Testing eleven moments of two boson modes

The a are boson annihilation operators. Does any state have these means?
  (a) ⟨a₂²⟩ = −0.06, ⟨a₁a₂⟩ = 0.54, ⟨a₁a₂³⟩ = 0.6, ⟨a₁†a₁⟩ = 1.28, ⟨a₂†a₂⟩ = 0.78, ⟨a₂†a₂³⟩ = 0.1, ⟨a₂†²a₂²⟩ = 0.16, ⟨a₁†a₁a₂²⟩ = −0.1, ⟨a₂†a₁a₂²⟩ = −0.2, ⟨a₂†²a₁a₂⟩ = 0.66, ⟨a₁†a₂†a₁a₂⟩ = 0.26
  (b) ⟨a₂²⟩ = 0.4, ⟨a₁a₂⟩ = −0.1, ⟨a₁a₂³⟩ = 0.4, ⟨a₁†a₁⟩ = 0.95, ⟨a₂†a₂⟩ = 0.8, ⟨a₂†a₂³⟩ = 0, ⟨a₂†²a₂²⟩ = 0.1, ⟨a₁†a₁a₂²⟩ = −0.3, ⟨a₂†a₁a₂²⟩ = −0.3, ⟨a₂†²a₁a₂⟩ = 0, ⟨a₁†a₂†a₁a₂⟩ = 0.5
  (c) ⟨a₂²⟩ = 0.3, ⟨a₁a₂⟩ = 0.2, ⟨a₁a₂³⟩ = 0.1, ⟨a₁†a₁⟩ = 0.5, ⟨a₂†a₂⟩ = 0.3, ⟨a₂†a₂³⟩ = 0.2, ⟨a₂†²a₂²⟩ = 0.2, ⟨a₁†a₁a₂²⟩ = 0.1, ⟨a₂†a₁a₂²⟩ = −0.2, ⟨a₂†²a₁a₂⟩ = −0.2, ⟨a₁†a₂†a₁a₂⟩ = 0
  (d) ⟨a₂²⟩ = −0.3, ⟨a₁a₂⟩ = −0.3, ⟨a₁a₂³⟩ = −0.4, ⟨a₁†a₁⟩ = 0.25, ⟨a₂†a₂⟩ = 0.7, ⟨a₂†a₂³⟩ = −0.3, ⟨a₂†²a₂²⟩ = 0.2, ⟨a₁†a₁a₂²⟩ = 0.1, ⟨a₂†a₁a₂²⟩ = 0.2, ⟨a₂†²a₁a₂⟩ = 0.2, ⟨a₁†a₂†a₁a₂⟩ = 0.1

(a) For A = x₁·a₁†a₂† + x₂·a₁†a₂ + x₃·a₂†a₂ + x₄·a₂² with real x, every state has ⟨A†A⟩ = xᵀMx ≥ 0. Here Mᵢⱼ is the real part of ⟨Oᵢ†Oⱼ⟩, for the operators O in A. The given means are real, so the adjoint of each operator has the same mean:
  M₁₁ = 1 + ⟨a₁†a₁⟩ + ⟨a₂†a₂⟩ + ⟨a₁†a₂†a₁a₂⟩; M₁₂ = ⟨a₂²⟩ + ⟨a₁†a₁a₂²⟩; M₁₃ = ⟨a₁a₂⟩ + ⟨a₂†a₁a₂²⟩; M₁₄ = ⟨a₁a₂³⟩
  M₂₂ = ⟨a₂†a₂⟩ + ⟨a₁†a₂†a₁a₂⟩; M₂₃ = ⟨a₂†²a₁a₂⟩; M₂₄ = ⟨a₂†a₁a₂²⟩
  M₃₃ = ⟨a₂†a₂⟩ + ⟨a₂†²a₂²⟩; M₃₄ = ⟨a₂†a₂³⟩
  M₄₄ = ⟨a₂†²a₂²⟩
With the given numbers, M = [[3.32, −0.16, 0.34, 0.6], [−0.16, 1.04, 0.66, −0.2], [0.34, 0.66, 0.94, 0.1], [0.6, −0.2, 0.1, 0.16]]. No principal 2 × 2 minor is negative. Completing squares,
  50xᵀMx = (1/8)(30x₁ − 10x₂ + 5x₃ + 8x₄)² + (1/632)(118x₁ + 158x₂ + 157x₃)² + (1/30415)(−2454x₁ + 385x₃)² − (64114/385)x₁².

The squared forms are independent, so a negative coefficient makes xᵀMx negative for some x, and no state has these means. For example, A = −2a₁†a₂ + a₁†a₂† − 5a₂² + 2a₂†a₂ demands 1 + 4⟨a₁a₂⟩ + ⟨a₁†a₁⟩ − 4⟨a₂²⟩ + 9⟨a₂†a₂⟩ − 10⟨a₁a₂³⟩ + 24⟨a₂†a₁a₂²⟩ − 8⟨a₂†²a₁a₂⟩ − 4⟨a₁†a₁a₂²⟩ + 5⟨a₁†a₂†a₁a₂⟩ − 20⟨a₂†a₂³⟩ + 29⟨a₂†²a₂²⟩ ≥ 0, but 1 + 4·0.54 + 1.28 − 4·(−0.06) + 9·0.78 − 10·0.6 + 24·(−0.2) − 8·0.66 − 4·(−0.1) + 5·0.26 − 20·0.1 + 29·0.16 = −0.04.

(b) With the given numbers, M = [[3.25, 0.1, −0.4, 0.4], [0.1, 1.3, 0, −0.3], [−0.4, 0, 0.9, 0], [0.4, −0.3, 0, 0.1]]. Completing squares,
  20xᵀMx = (2/9)(−4x₁ + 9x₃)² + 2(4x₁ − 3x₂ + x₄)² + (1/2)(13x₁ + 4x₂)² − (991/18)x₁².

No state has these means: A = −a₁†a₂ + a₁†a₂† − 5a₂² demands 1 + ⟨a₁†a₁⟩ − 2⟨a₂²⟩ + 2⟨a₂†a₂⟩ − 10⟨a₁a₂³⟩ + 10⟨a₂†a₁a₂²⟩ − 2⟨a₁†a₁a₂²⟩ + 2⟨a₁†a₂†a₁a₂⟩ + 25⟨a₂†²a₂²⟩ ≥ 0, but 1 + 0.95 − 2·0.4 + 2·0.8 − 10·0.4 + 10·(−0.3) − 2·(−0.3) + 2·0.5 + 25·0.1 = −0.15.

(c) With the given numbers, M = [[1.8, 0.4, 0, 0.1], [0.4, 0.3, −0.2, −0.2], [0, −0.2, 0.5, 0.2], [0.1, −0.2, 0.2, 0.2]]. Completing squares,
  10xᵀMx = (1/5)(−2x₂ + 5x₃ + 2x₄)² + (1/30)(5x₁ − 6x₂ + 6x₄)² + (5x₁ + x₂)² − (47/6)x₁².

No state has these means: A = −3a₁†a₂ + a₁†a₂† − 3a₂² demands 1 + ⟨a₁†a₁⟩ − 6⟨a₂²⟩ + 10⟨a₂†a₂⟩ − 6⟨a₁a₂³⟩ + 18⟨a₂†a₁a₂²⟩ − 6⟨a₁†a₁a₂²⟩ + 10⟨a₁†a₂†a₁a₂⟩ + 9⟨a₂†²a₂²⟩ ≥ 0, but 1 + 0.5 − 6·0.3 + 10·0.3 − 6·0.1 + 18·(−0.2) − 6·0.1 + 9·0.2 = −0.3.

(d) With the given numbers, M = [[2.05, −0.2, −0.1, −0.4], [−0.2, 0.8, 0.2, 0.2], [−0.1, 0.2, 0.9, −0.3], [−0.4, 0.2, −0.3, 0.2]]. Completing squares,
  20xᵀMx = (−4x₁ + 2x₂ − 3x₃ + 2x₄)² + (1/3)(2x₁ + 6x₂ + 5x₃)² + (2/3)(−26x₁ + x₃)² − 427x₁².

No state has these means: A = −a₁†a₂ + a₁†a₂† + 3a₂² + a₂†a₂ demands 1 + 2⟨a₁a₂⟩ + ⟨a₁†a₁⟩ − 2⟨a₂²⟩ + 3⟨a₂†a₂⟩ + 6⟨a₁a₂³⟩ − 4⟨a₂†a₁a₂²⟩ − 2⟨a₂†²a₁a₂⟩ − 2⟨a₁†a₁a₂²⟩ + 2⟨a₁†a₂†a₁a₂⟩ + 6⟨a₂†a₂³⟩ + 10⟨a₂†²a₂²⟩ ≥ 0, but 1 + 2·(−0.3) + 0.25 − 2·(−0.3) + 3·0.7 + 6·(−0.4) − 4·0.2 − 2·0.2 − 2·0.1 + 2·0.1 + 6·(−0.3) + 10·0.2 = −0.05.